Is there a bond in the 2pσ state of an electron and the charges 1.5 and 1?

An electron in ℝ³ has H = −½Δ − 1.5/r_A − 1/r_B in atomic units, with A and B fixed R apart. In ξ = (r_A+r_B)/R and η = (r_B−r_A)/R, the level that becomes 2p in the united atom, 2pσ, has axial angular momentum m = 0, no node in ξ and one node in η. With its energy E(R), does W = E + 1.5/R have a well, or dip under its limit at infinite R?

Bounds are rounded outwards (lower ones down, upper ones up), with the well's depth rounded down and distances after "good to" up. The percentage comes from the printed numbers.

1sσ and 2pσ never cross, so at large R they end at −9/8 (n = 1 on A) and −1/2 (n = 1 on B), 2pσ with parabolic numbers n₁ = 0, n₂ = 0. There W ≈ −1/2 − 81/(16R⁴) (uncertified), which attracts at long range through the induced dipole.

With E = −2p²/R², 2r_Ar_B(H−E) is the sum of X = −∂(ξ²−1)∂ + p²(ξ²−1) − 2.5Rξ on ξ > 1 and Y = −∂(1−η²)∂ + p²(1−η²) − 0.5Rη on |η| < 1. X's lowest eigenvalue α and Y's second β grow with p and cancel at the level, so 2pσ lies above a trial energy exactly when α + β > 0 there. On Laguerre and Legendre series, X and Y are diagonal plus a sum of squares. Dropping the squares beyond a cut gives exact floors under α and β, and zeroing the coefficients beyond it gives ceilings.
An uncertified scan of the curve suggests three distances, and their energies the trial value W = −0.506, where p² = 0.75R + 0.253R²:
R = 4, p² ≈ 7.0480: α ≥ −5.646 and β ≥ 5.653, so α + β ≥ 0.007.
R = 5, p² ≈ 10.075: α ≤ −7.194 and β ≤ 7.181, so α + β ≤ −0.013.
R = 6, p² ≈ 13.608: α ≥ −8.73 and β ≥ 8.74, so α + β ≥ 0.01.
So W is under −0.506 at 5 but above it at 4 and 6, and has a minimum between. Shorter cuts at N Laguerre and L Legendre terms show how many that takes:
N | L | W(4) ≥ | W(5) ≤ | W(6) ≥ | well? | time
2 | 3 | −0.8439 | −0.4789 | −1.2727 | undecided | 8 ms
2 | 5 | −0.5110 | −0.5068 | −0.5256 | undecided | 8 ms
2 | 7 | −0.5050 | −0.5073 | −0.5049 | yes | 8 ms

Closer triples narrow it. W(4.6) is at least 0.00029 under W(4.4) and 7.5×10⁻⁵ under W(4.8). W(4.64) is at least 3.2×10⁻⁶ under W(4.62) and 1.7×10⁻⁷ under W(4.66). W(4.648) is at least 3.1×10⁻⁸ under W(4.646) and 1.8×10⁻⁹ under W(4.65). So a minimum lies within 0.002 of 4.648, where W ≤ −0.50778.

Here are more enclosures along 2pσ. The kinetic energy T, and W's slope, which the virial theorem gives as −(W+T)/R from unrounded values, are uncertified.
R | E | W + 1/2 | T | slope
2.8 | [−0.9853, −0.9852] | [0.0504, 0.0506] | 0.759 | −0.11
3.7 | [−0.90565, −0.90564] | [−0.00025, −0.00023] | 0.580 | −0.022
4.6 | [−0.83387, −0.83386] | [−0.00779, −0.00777] | 0.510 | −0.00043
5.8 | [−0.76388, −0.76387] | [−0.00526, −0.00524] | 0.489 | 0.0028
7.4 | [−0.70478, −0.70477] | [−0.00208, −0.00206] | 0.493 | 0.0012
12 | [−0.62526, −0.62525] | [−0.00026, −0.00025] | 0.499 | 8.9×10⁻⁵
15 | [−0.60011, −0.60010] | [−0.00011, −0.00010] | 0.500 | 3×10⁻⁵

To cover the gaps between these points, note that the product RE falls as R grows, with slope −T. So a floor under E at R keeps W ≥ −0.515 inwards as far as (RE + 1.5)/(−0.515):
E(15) ≥ −0.601 gives RW ≥ −7.515, good to 14.6.
E(14.6) ≥ −0.603 gives RW ≥ −7.3038, good to 14.19.
E(14.19) ≥ −0.606 gives RW ≥ −7.09914, good to 13.79.
E(13.79) ≥ −0.609 gives RW ≥ −6.89811, good to 13.4.
E(13.4) ≥ −0.613 gives RW ≥ −6.7142, good to 13.04.
E(13.04) ≥ −0.616 gives RW ≥ −6.53264, good to 12.69.
E(12.69) ≥ −0.619 gives RW ≥ −6.35511, good to 12.35.
E(12.35) ≥ −0.622 gives RW ≥ −6.1817, good to 12.01.
E(12.01) ≥ −0.626 gives RW ≥ −6.01826, good to 11.69.
E(11.69) ≥ −0.629 gives RW ≥ −5.85301, good to 11.37.
In all, 75 steps reach 0, the shortest 0.063 long at R = 4.59. W ≥ −0.509 takes 193 steps (1.0 s). W ≥ −0.508 takes 422 steps (2.3 s).

So the least W for R ≤ 15 is in [−0.508, −0.50778], a gap of 2.8% of the depth 0.00778 that comes next. 2pσ is bound by at least 0.00778 hartree (0.21 eV) against −1/2. Multiplying both charges by t, at R/t, multiplies E by t² and the repulsion by t³, so it stays bound for t < 1 + 0.00778×4.648/1.5, which is at least 1.024.